Certified bond orders and charges of a C₈H₈ hydrocarbon with one pentagon in the Hubbard model

The molecule is C₈H₈, with the SMILES C=C1C=CC(=C)C1=C. Its eight carbons, numbered in that order, have one π orbital each, and the eight bonds are 1–2–3–4–5–6, 7–8, 2–7 and 5–7. The Hamiltonian is H = −Σ tᵢⱼhᵢⱼ + U Σ nᵢ↑nᵢ↓, where hᵢⱼ = Σσ (c†ᵢσ cⱼσ + h.c.) hops along a bond. The hopping tᵢⱼ is 0.9 on 2–3, 2–7, 4–5 and 5–7, and 1.1 on the other bonds, with U = 2.

Consider the lowest state of this finite lattice model with eight π electrons and total spin S = Sᶻ = 0, or the equal mixture if there are several. We bound its expectation values of 12 local operators X, such as h₇₈, n₃, n₁↑n₁↓ and S₇·S₈. A bond's order is ⟨hᵢⱼ⟩/2.

Bounds are rounded outwards (lower ones down, upper ones up). Ratios and percentages come from the printed numbers.

The Hückel levels are −2.226, −1.283, −1.100, −0.475, 0.573, 0.689, 1.810 and 2.011, so eight free electrons close a shell below a gap of 1.048. Atom by atom, the frontier orbitals are (0.50, 0.21, −0.31, −0.31, 0.21, 0.50, −0.19, −0.43) at −0.475 and (0.49, −0.26, −0.44, 0.44, 0.26, −0.49, 0, 0) at 0.573. A Lanczos vector of spin 0 over 4900 determinants shows that the lowest singlet has ⟨H⟩ ≤ −6.8540, against −6.1675 for the best determinant found, a correlation energy of 0.6865. So that singlet's ⟨X⟩ lies between the least and greatest values over all moments that obey its ceiling on ⟨H⟩, make ⟨A†B⟩ a positive semidefinite matrix, and have ⟨A†Z⟩ = 0 for Z = Σnᵢ − 8 and the total Sᶻ and S⁺. They are also invariant under spin rotations and the symmetry (1↔6, 2↔5, 3↔4). A and B run over 1, cᵢσ, nᵢ, nᵢ↑nᵢ↓, cᵢ↑cᵢ↓ and the spins Sᵢ and the families below, together with adjoints, spin-rotated images and i ↔ j.

level | added | moments | ⟨H⟩ ≥ | room under the ceiling | room/correlation energy | seconds for all X
1 | nᵢ↓cᵢ↑ on the 8 atoms | 164 | −7.1167 | 0.2627 | 38% | 3.0
2 | Sᶻᵢcⱼ↑ + S⁻ᵢcⱼ↓ on the 8 bonds; Sᶻᵢcₖ↑ + S⁻ᵢcₖ↓ on the 11 pairs i, k two bonds apart | 647 | −6.8911 | 0.0371 | 5.4% | 26
3 | nᵢcⱼ↑ on the 8 bonds; c†ⱼ↓cᵢ↑cᵢ↓ on the 8 bonds; c†ᵢσ cⱼσ′ and cᵢσ cⱼσ′ on the 8 bonds | 1424 | −6.8735 | 0.0195 | 2.8% | 140
4 | stationarity conditions, ⟨[H, A†B]⟩ = 0, true of any eigenstate, for A and B of the form cᵢ↑ or nᵢ↓cᵢ↑ | 1424 | −6.8721 | 0.0181 | 2.6% | 130

Each end of each interval on ⟨X⟩ has its own verified certificate.

X | free electrons | level 1 | level 2 | level 3 | level 4 | symmetry-averaged trial state
h₁₂ | 1.722 | [1.07, 1.82] | [1.45, 1.72] | [1.500, 1.688] | [1.564, 1.636] | 1.619
h₂₃ | 0.753 | [0.31, 1.25] | [0.53, 0.89] | [0.573, 0.834] | [0.647, 0.750] | 0.684
h₂₇ | 0.665 | [0.27, 1.06] | [0.48, 0.80] | [0.523, 0.749] | [0.592, 0.669] | 0.622
h₃₄ | 1.722 | [0.85, 1.90] | [1.41, 1.76] | [1.470, 1.723] | [1.550, 1.660] | 1.625
h₇₈ | 1.758 | [0.91, 1.92] | [1.42, 1.78] | [1.489, 1.740] | [1.577, 1.668] | 1.640
h₇₈ − h₂₇ | 1.093 | [−0.04, 1.59] | [0.66, 1.26] | [0.766, 1.195] | [0.911, 1.074] | 1.018
n₁ | 0.981 | [0.77, 1.21] | [0.902, 1.083] | [0.9271, 1.0567] | [0.9830, 1.0023] | 0.9920
n₃ | 1.013 | [0.82, 1.19] | [0.952, 1.063] | [0.9701, 1.0461] | [0.9988, 1.0184] | 1.0076
n₁↑n₁↓ | 0.241 | [0.01, 0.28] | [0.092, 0.202] | [0.1073, 0.1855] | [0.1370, 0.1541] | 0.1475
n₂↑n₂↓ | 0.255 | [0.05, 0.32] | [0.132, 0.230] | [0.1450, 0.2159] | [0.1745, 0.1854] | 0.1799
S₂·S₇ | −0.041 | [−0.60, 0.60] | [−0.117, −0.010] | [−0.100, −0.024] | [−0.089, −0.031] | −0.057
S₇·S₈ | −0.290 | [−0.67, 0.67] | [−0.490, −0.332] | [−0.471, −0.359] | [−0.432, −0.398] | −0.420

Level 2 proves that bond 7–8 has a higher order than 2–7, that the interaction lowers ⟨n₁↑n₁↓⟩ and that the interaction lowers ⟨S₇·S₈⟩. Subtracting level 4's intervals of h₇₈ and h₂₇ would give [0.908, 1.076], 1.03 times as wide as bounding the difference itself. Stationarity narrows the intervals by 24% for S₂·S₇ up to 85% for n₁.

A worse trial state raises the ceiling. At level 3 the interval for h₂₇ then grows like this:

ceiling raised by | room | interval | width/√room
0 | 0.0195 | [0.523, 0.749] | 1.6
0.02 | 0.0395 | [0.474, 0.794] | 1.6
0.06 | 0.0795 | [0.404, 0.858] | 1.6
0.3 | 0.3195 | [0.166, 1.057] | 1.6

From the first row to the third, the width goes as the room to the power 0.50, near the ½ expected if the least energy at fixed ⟨X⟩ is quadratic in ⟨X⟩.